Bounds from concavity in the Hubbard model on a branched chain with five sites per cell at n = 3/10

Spin-½ electrons move on an infinite one-dimensional lattice with sites A, B, C, D and E in each cell. Each cell's bonds, with the far end's cell offset in brackets, are of four types:
  α: A–B, A–D
  β: A–E
  γ: C–E
  δ: C–C(1)
Coordination numbers are 3 for A and C, 1 for B and D, and 2 for E.

  H = −Σ_bonds t T_ij + Σ_sites U d_i,

with T_ij = Σ_σ (c†_iσ c_jσ + h.c.), n_i = n_i↑ + n_i↓ and d_i = n_i↑ n_i↓. Here t = 1 and U = 2. There are n = 3/10 electrons per site, or 3/2 per cell, and e is the ground-state energy per site. What do energy bounds at other values of U prove about w = ⟨∂H/∂U⟩ per site, in any ground state at U = 2?

Bounds on e and w are rounded outwards (lower ones down, upper ones up). Gaps come from the printed numbers.

Here w = 0.2⟨d_i on A⟩ + 0.4⟨d_i on B and D⟩ + 0.2⟨d_i on C⟩ + 0.2⟨d_i on E⟩, averaged over equivalent terms. The ground state at U = 2 is a trial state at any other U, so e(U) ≤ e(2) + (U − 2)w. A lower bound at a larger U therefore limits w from below, and one at a smaller U from above.

Lower bounds come from Anderson's argument. In a symmetry-averaged state equivalent terms have equal means, so one cell of H − μ Σ n_i has the same mean as any cluster operator h with the same total coefficient for each type of term. That mean is at least the lowest level of h over all particle numbers, or the sum of these if several clusters share h. The equivalent sites are B ~ D. The coefficients are optimized on the sites A0 B0 C0 E0 (I) and C0 C1 E1 C2 (II), and then on C0 E0 A1 B1 C1 D1 E1 C2, there with T_ij and S_i·S_j allowed on further pairs (S_i the spin at i), in 6 s a point. Sites are named by position, so B1 is site B of cell 1. Upper bounds are from matrix-product states of bond dimension up to 56. The gap between the two is given relative to the energy that the upper bound gains over uncorrelated sites, filled at random so as to minimize just the on-site terms. These have energy 0.

At U = 2, with sites numbered from 1 as listed, the coefficients on four sites, at μ = −1.77, round to
  h on I = −2 T_12 − T_14 − 0.71 T_34 + 2 d_1 + 4 d_2 + 0.3 d_3 + 1.63 d_4 + 1.77 n_1 + 3.54 n_2 + 0.41 n_3 + 1.6 n_4.
  h on II = −0.29 T_23 − (T_12 + T_24)/2 + 0.59(d_1 + d_4)/2 + 1.11 d_2 + 0.37 d_3 + 0.55(n_1 + n_4)/2 + 0.81 n_2 + 0.17 n_3.
With 0, 1, 2, … electrons the lowest levels are about 0.00, −0.236, −0.240, 0.42, 1.51, 4.22, 7.81, 14.14, 22.57 on I; 0.00, −0.28, −0.433, −0.20, 0.17, 0.70, 1.23, 2.87, 5.13 on II. The proved minima give e ≥ [−0.2402 − 0.4327 − 1.77 × 1.5]/5 ≥ −0.666.

At U = 4, the coefficients on four sites, at μ = −1.68, round to
  h on I = −2 T_12 − T_14 − 0.72 T_34 + 4 d_1 + 8 d_2 + 0.69 d_3 + 3.35 d_4 + 1.68 n_1 + 3.36 n_2 + 0.31 n_3 + 1.44 n_4.
  h on II = −0.28 T_23 − (T_12 + T_24)/2 + 1.21(d_1 + d_4)/2 + 2.1 d_2 + 0.65 d_3 + 0.65(n_1 + n_4)/2 + 0.72 n_2 + 0.24 n_3.
The levels are about 0.00, −0.363, −0.363, 0.40, 1.90, 4.98, 9.93, 17.61, 29.62 on I; 0.00, −0.271, −0.321, −0.004, 0.52, 1.38, 2.25, 4.09, 7.18 on II. The proved minima give e ≥ [−0.3630 − 0.3213 − 1.68 × 1.5]/5 ≥ −0.641.

The table's other lower bounds, including all those on 8 sites, come from separate certificates that are not shown. Unless stated otherwise, what follows uses the better lower bound in each row.
U | lower bound, 4 sites | lower bound, 8 sites | upper bound | gap
0 | −0.706 | −0.651 | – | –
0.5 | −0.693 | −0.640 | – | –
1 | −0.683 | −0.631 | −0.594 | 6.2%
1.5 | −0.674 | −0.623 | – | –
2 | −0.666 | −0.616 | −0.581 | 6.0%
3 | −0.652 | −0.606 | – | –
4 | −0.641 | −0.599 | −0.565 | 6.0%
6 | −0.626 | −0.588 | – | –
8 | −0.617 | −0.582 | – | –

The chords from U = 2 are:
  to 0: w ≤ (−0.581 + 0.651)/2 ≤ 0.035
  to 0.5: w ≤ (−0.581 + 0.640)/1.5 ≤ 0.040
  to 1: w ≤ (−0.581 + 0.631) ≤ 0.050
  to 1.5: w ≤ (−0.581 + 0.623)/0.5 ≤ 0.084
  to 3: w ≥ (−0.606 + 0.581) ≥ −0.025
  to 4: w ≥ (−0.599 + 0.581)/2 ≥ −0.009
  to 6: w ≥ (−0.588 + 0.581)/4 ≥ −0.002
  to 8: w ≥ (−0.582 + 0.581)/6 ≥ −0.001
So −0.001 ≤ w ≤ 0.035, from U = 8 and 0. The trial state has 0.011 (uncertified). With four sites the range is −0.006 to 0.063. The short chord to 3 is not the best, and over so small a step the gap 0.035 amounts to 0.035 in w. The lower limit adds nothing to the obvious w ≥ 0.

At U = 1 the best chords go to 8 and 0: w ≥ (−0.582 + 0.594)/7 ≥ 0.001 and w ≤ (−0.594 + 0.651) ≤ 0.057, against 0.016 in the trial state.
At U = 4 the best chords go to 8 and 0.5: w ≥ (−0.582 + 0.565)/4 ≥ −0.005 and w ≤ (−0.565 + 0.640)/3.5 ≤ 0.022, against 0.005 in the trial state.
These two ranges overlap, so they do not prove that w changes at all. Concavity also fills in the table: e(2.5) is at least the average of −0.616 and −0.606, so at least −0.611, and at most −0.581 + 0.5 × (0.035) ≤ −0.563.